A band-filling lower bound for the Hubbard model on the triangular lattice at n = 2/3

Spin-½ electrons move on an infinite two-dimensional lattice. The bond vectors, in the lattice basis, are (1,0), (0,1), (1,1). Each site has six bonds.

  H = −Σ_bonds t T_ij + Σ_sites U d_i,

with T_ij = Σ_σ (c†_iσ c_jσ + h.c.), n_i = n_i↑ + n_i↓ and d_i = n_i↑ n_i↓. Here t = 1 and U = 16. There are n = 2/3 electrons per site, and e is the ground-state energy per site. How well does Pauli's principle for the Hubbard operators bound e?

Bounds are rounded outwards (lower ones down, upper ones up). Gaps and percentages come from the printed numbers.

All sites are equivalent, so a ground state averaged over lattice symmetries and spin rotations has ⟨n_iσ⟩ = 1/3. Split c_σ into ξ_σ = c_σ(1 − n_−σ) and η_σ = c_σ n_−σ. Their mean anticommutators are 2/3 and 1/3, with no cross term. On a site Σ_σ η†η = 2d and ξ†η = 0, so for any μ and λ, H − μN is a quadratic form in (ξ, η). Each level ε of the hopping matrix gives it the block [[ε − μ, ε − λ], [ε − λ, ε − μ + 8]]. Since 0 ≤ A†A ≤ {A, A†} for any sum A of these operators, the matching block of occupations lies between 0 and diag(2/3, 1/3). Its least energy f is the sum of the negative eigenvalues of that diagonal matrix times the form's block. They solve E² − τE + D = 0, with τ the product's trace and D its determinant. With both spins,
  e ≥ (2/3)μ + 2 avg f(ε),
where avg is the mean over the levels.

The band is ε = −2 cos k₁ − 2 cos k₂ − 2 cos(k₁ + k₂). Let w sum the products of t over the walks of j steps from the origin to each site. By j:
    1: 1 on (−1,−1), (−1,0), (0,−1), (0,1), (1,0), (1,1). Σw² = 6.
    2: 6 on (0,0); 2 on (−2,−1), (−1,−2), (−1,−1), (−1,0), (−1,1), (0,−1), (0,1), (1,−1), (1,0), (1,1), (1,2), (2,1); 1 on (−2,−2), (−2,0), (0,−2), (0,2), (2,0), (2,2). Σw² = 90.
    3: 15 on 6 sites; 12 on (0,0); 6 on 12 sites; 3 on 12 sites; 1 on 6 sites. Σw² = 2040.
    4: 90 on (0,0); 60 on 6 sites; 48 on 6 sites; 34 on 6 sites; 16 on 12 sites; 12 on 6 sites; 6 on 6 sites; 4 on 12 sites; 1 on 6 sites. Σw² = 54810.
    5: 360 on (0,0); 340 on 6 sites; 220 on 6 sites; 200 on 6 sites; 120 on 12 sites; 75 on 6 sites; 40 on 6 sites; 35 on 12 sites; 20 on 6 sites; 10 on 12 sites; 5 on 12 sites; 1 on 6 sites. Σw² = 1588356.
    6: 2040 on (0,0); 1680 on 6 sites; 1320 on 6 sites; 1095 on 6 sites; 690 on 12 sites; 530 on 6 sites; 330 on 6 sites; 270 on 12 sites; 156 on 6 sites; 90 on 12 sites; 66 on 12 sites; 30 on 6 sites; 20 on 6 sites; 15 on 12 sites; 6 on 12 sites; 1 on 6 sites. Σw² = 47977776.
The moment M_j = avg ε^j is (−1)^j w at the start, and M_2j = Σw². These and longer walks give M_1 = 0, M_2 = 6, M_3 = −12, M_4 = 90, M_5 = −360, M_6 = 2040, M_7 = −10080 and M_8 = 54810.

A site's |t| add up to 6, so x = ε/6 lies in [−1, 1], and any polynomial p(x) ≤ f there gives a bound. It suffices that p ≤ 0, p ≤ τ and p² − τp + D ≥ 0, which exact root isolation confirms. The mean of x^j is M_j/6^j.
  μ = 0, λ = −2.3: τ = ε + 8/3, D = (34/45)ε − 529/450, p = −2.57x² + 2.001x − 0.39, and 0 + 2(−0.39 − 2.57 × 1/6) gives e ≥ −1.6367.
  μ = 0.3, λ = −1.7: τ = ε + 71/30, D = (8/9)ε − 52/45, p = 0.176x⁴ − 0.908x³ − 3.203x² + 2.411x − 0.417, and 0.2 + 2(−0.417 − 3.203 × 1/6 − 0.908 × (−1/18) + 0.176 × 5/72) gives e ≥ −1.5764.
  μ = 0.3, λ = −1.7: τ = ε + 71/30, D = (8/9)ε − 52/45, p = 0.162x⁶ + 0.828x⁵ + 1.088x⁴ − 0.735x³ − 3.306x² + 2.38x − 0.418, and 0.2 + 2(−0.418 − 3.306 × 1/6 − 0.735 × (−1/18) + 1.088 × 5/72 + 0.828 × (−5/108) + 0.162 × 85/1944) gives e ≥ −1.5678.
For the last, with each entry rounded from its exact value:
ε | τ | D | roots | f | p
−6 | −3.633 | −6.489 | −4.945, 1.312 | −4.945 | −4.947
−4.5 | −2.133 | −5.156 | −3.575, 1.442 | −3.575 | −3.576
−3 | −0.633 | −3.822 | −2.297, 1.664 | −2.297 | −2.298
−1.5 | 0.867 | −2.489 | −1.203, 2.069 | −1.203 | −1.205
0 | 2.367 | −1.156 | −0.415, 2.782 | −0.415 | −0.418
1.5 | 3.867 | 0.178 | 0.047, 3.820 | 0 | −0.036
3 | 5.367 | 1.511 | 0.298, 5.069 | 0 | −0.050
4.5 | 6.867 | 2.844 | 0.443, 6.424 | 0 | −0.233
6 | 8.367 | 4.178 | 0.533, 7.833 | 0 | −0.001

Upper bounds come from trial states. Uncorrelated sites, filled at random so as to minimize just the on-site terms, have energy 0. A Hartree–Fock state in a tripled cell (local spins up to 0.43, hardly any net spin, densities that differ by up to 0.45 on equivalent sites) gives e ≤ −0.9113. Separate strips holding 5/6 of the bonds, in matrix-product states of bond dimension 120, give e ≤ −1.1278. A gap is the distance from a lower bound to −1.1278, relative to the energy 1.1278 gained over the uncorrelated sites.

Higher degrees use longer walks:
highest degree allowed | μ | λ | lower bound | gap | seconds
2 | 0 | −2.3 | −1.6367 | 45% | 0.3
4 | 0.3 | −1.7 | −1.5764 | 40% | 0.2
6 | 0.3 | −1.7 | −1.5678 | 39% | 0.2
8 | 0.18 | −1.6 | −1.5564 | 38% | 0.3
12 | 0.26 | −1.57 | −1.5483 | 37% | 0.4
16 | 0.2 | −1.56 | −1.5449 | 37% | 0.6
24 | 0.24 | −1.55 | −1.5418 | 37% | 1

Bounding the two parts of H separately gives −2.0333 for the free band (at degree 24) and 0 for the on-site term, a gap of 80%. The table's last row closes 54% of that. With λ = μ, so that no multiple of ξ†η = 0 is added to H − μ Σ c†c, degree 24 gives −1.7374 in place of −1.5418.

Anderson's bound instead spreads one cell of H − μN over equivalent terms of an operator h on the sites 00 01 10 11 12 21, numbered from 1, and takes its lowest level over all particle numbers. Sites are named by position, so 10 is the site at (1,0). The best weights, at μ = 1.27, round to
  h = −0.22(T_12 + T_13)/2 − 0.54 T_14 − 1.05(T_24 + T_34)/2 − 0.11(T_25 + T_36)/2 − 1.08(T_45 + T_46)/2 + 1.94 d_1 + 3.34(d_2 + d_3)/2 + 8.25 d_4 + 2.47(d_5 + d_6)/2 − 0.21 n_1 − 0.32(n_2 + n_3)/2 − 0.61 n_4 − 0.13(n_5 + n_6)/2.
With 0, 1, 2, … electrons the lowest levels are about 0.00, −1.65, −2.51, −2.591, −2.624, −2.615, −2.26, −1.17, 0.08, 1.53, 3.25, 5.60, 13.46. The proved minimum gives e ≥ −2.6237 + 1.27 × 2/3 ≥ −1.7771. A separate certificate, not shown, has less rounded coefficients, and its own minimum over all particle numbers gives −1.7768.
Below, U varies, and new upper bounds are from mean-field states.
U | separate parts | degree 24 | cluster | upper bound
4 | −2.0333 | −1.7668 | −2.1951 | −1.5780
8 | −2.0333 | −1.6520 | −1.9975 | −1.2282
16 | −2.0333 | −1.5418 | −1.7768 | −1.1278
32 | −2.0333 | −1.4554 | −1.6018 | −0.7653
64 | −2.0333 | −1.3982 | −1.4898 | −0.7653
The cluster never beats the degree-24 bound here.

Result: −1.5418 ≤ e ≤ −1.1278, a gap of 37%. The lower bound comes from band filling at degree 24, by a separate certificate that is not shown. The best mean-field energy found, −0.9113, is too high by 0.2165 to 0.6305.